Bounds on ground-state correlations in the spinless t–V model on the triangular tube at n = 7/9

Spinless fermions move on an infinite one-dimensional lattice with sites A, B and C in each cell. Each cell's bonds, with the far end's cell offset in brackets, are of two types:
  α (legs): A–A(1), B–B(1), C–C(1), with t = 1, V = 0.5
  β (rungs): A–B, A–C, B–C, with t = 0.5, V = 0.25
Each site has four bonds.

  H = Σ_bonds [−t T_ij + V n_i n_j],

with T_ij = c†_i c_j + h.c. and n_i = c†_i c_i. There are n = 7/9 fermions per site, or 7/3 per cell, and e is the ground-state energy per site. What can be proved about ⟨n(A0) n(B0)⟩ and ⟨T(A0,A1)⟩ and about other local means, in any ground state averaged over the translations and point symmetries of H? Sites are named by position, so B1 is site B of cell 1.

Bounds and proved ranges are rounded outwards (lower ends down, upper ends up), and a tiny safety margin can shift even round values. Percentages and ratios come from the printed numbers.

The state's expectation values (moments) have the given density, and obey four more kinds of constraint. Minimizing and maximizing a mean over all symmetric moments that do so is a semidefinite program, whose dual certifies the range.

Positivity: ⟨O†O⟩ ≥ 0 for every O on one bond, and for all linear combinations of the following. Operators are taken from windows: those of radius 0 to 5, counted in bonds, around the sites A0 B0 C0 A1 B1 C1 hold 6, 12, 18, 24, 30 and 36 sites. The largest supplies c_i. That of radius 4 supplies n_i; c†_i c_j; c_i c_j; ñ_i c_j. Here a pair i, j is a bond; ñ_i = n_i − ½. Adjoints are included. Positivity is also imposed for all O on the sites A0 B0 C0 A1 B1 C1. These involve 456 moments and give e ≥ −0.05212.

Energy: a ground state lies below every trial state. Uncorrelated sites, filled at random, have energy 49/108. A Hartree–Fock state with about equal densities on all sites gives e ≤ −0.04493. Matrix-product states of bond dimension 16, 40 and 100 give e ≤ −0.04309, −0.04527 and −0.04576. So the moments' energy is held below −0.04576.

Stationarity: ⟨[H, O]⟩ = 0 for every number-conserving O. A search among O of low degree gave no independent equations with no new moments.

Stability: the state is a ground state of H − μN for some chemical potential μ, so ⟨O†[H − μN, O]⟩ ≥ 0. This is imposed for linear combinations of one-site operators from the window of radius 4. Since μ is unknown, they have to conserve N. For Hermitian O it is the sum rule ⟨[O, [H, O]]⟩ ≥ 0:
  O = n(A0) gives ⟨T(A0,B0)⟩ + 2⟨T(A0,A1)⟩ ≥ 0.

The table has the proved ranges as constraints are added, and then as some are weakened again.
constraints | ⟨n(A0) n(B0)⟩ | ⟨T(A0,A1)⟩ | seconds
single bonds and energy | 0.5555 to 0.7190 | 0.2402 to 0.4445 | <0.1
positivity and energy | 0.5732 to 0.6037 | 0.3574 to 0.3813 | 9
+ stationarity | 0.5732 to 0.6037 | 0.3574 to 0.3813 | 9
+ stability | 0.5732 to 0.6037 | 0.3574 to 0.3813 | 9
no energy ceiling | 0.5555 to 0.7778 | −0.0001 to 0.4131 | 6
no energy ceiling and no stability | 0.5555 to 0.7778 | −0.4131 to 0.4131 | 6
For ⟨n(A0) n(B0)⟩, stationarity leaves the range as it is. With no ceiling it is 7.3 times as wide. For ⟨T(A0,A1)⟩, stationarity leaves the range as it is. With no ceiling it is 17 times as wide, and there stability cuts 50% of the range.

With all constraints, the proved ranges are these, beside uncertified values.
mean | bonds apart | proved range | best trial state | mean field
⟨T(A0,A1)⟩ | 1 | 0.3574 to 0.3813 | 0.3667 | 0.3676
⟨T(A0,B0)⟩ | 1 | 0.185 to 0.223 | 0.222 | 0.222
⟨T(A0,A2)⟩ | 2 | −0.224 to −0.159 | −0.183 | −0.184
⟨T(A0,B1)⟩ | 2 | −0.188 to −0.153 | −0.183 | −0.184
⟨n(A0) n(B0)⟩ | 1 | 0.5732 to 0.6037 | 0.5904 | 0.5926
⟨n(A0) n(A1)⟩ | 1 | 0.556 to 0.577 | 0.569 | 0.571
⟨n(A0) n(A2)⟩ | 2 | 0.559 to 0.635 | 0.597 | 0.596
⟨n(A0) n(B1)⟩ | 2 | 0.580 to 0.622 | 0.597 | 0.596

The ranges prove, for instance, ⟨T(A0,A1)⟩ > ⟨T(A0,B0)⟩. They exclude none of the mean-field values. The energy itself is known to 1.3% of the 0.49946 gained over the uncorrelated sites: −0.05212 ≤ e ≤ −0.04576.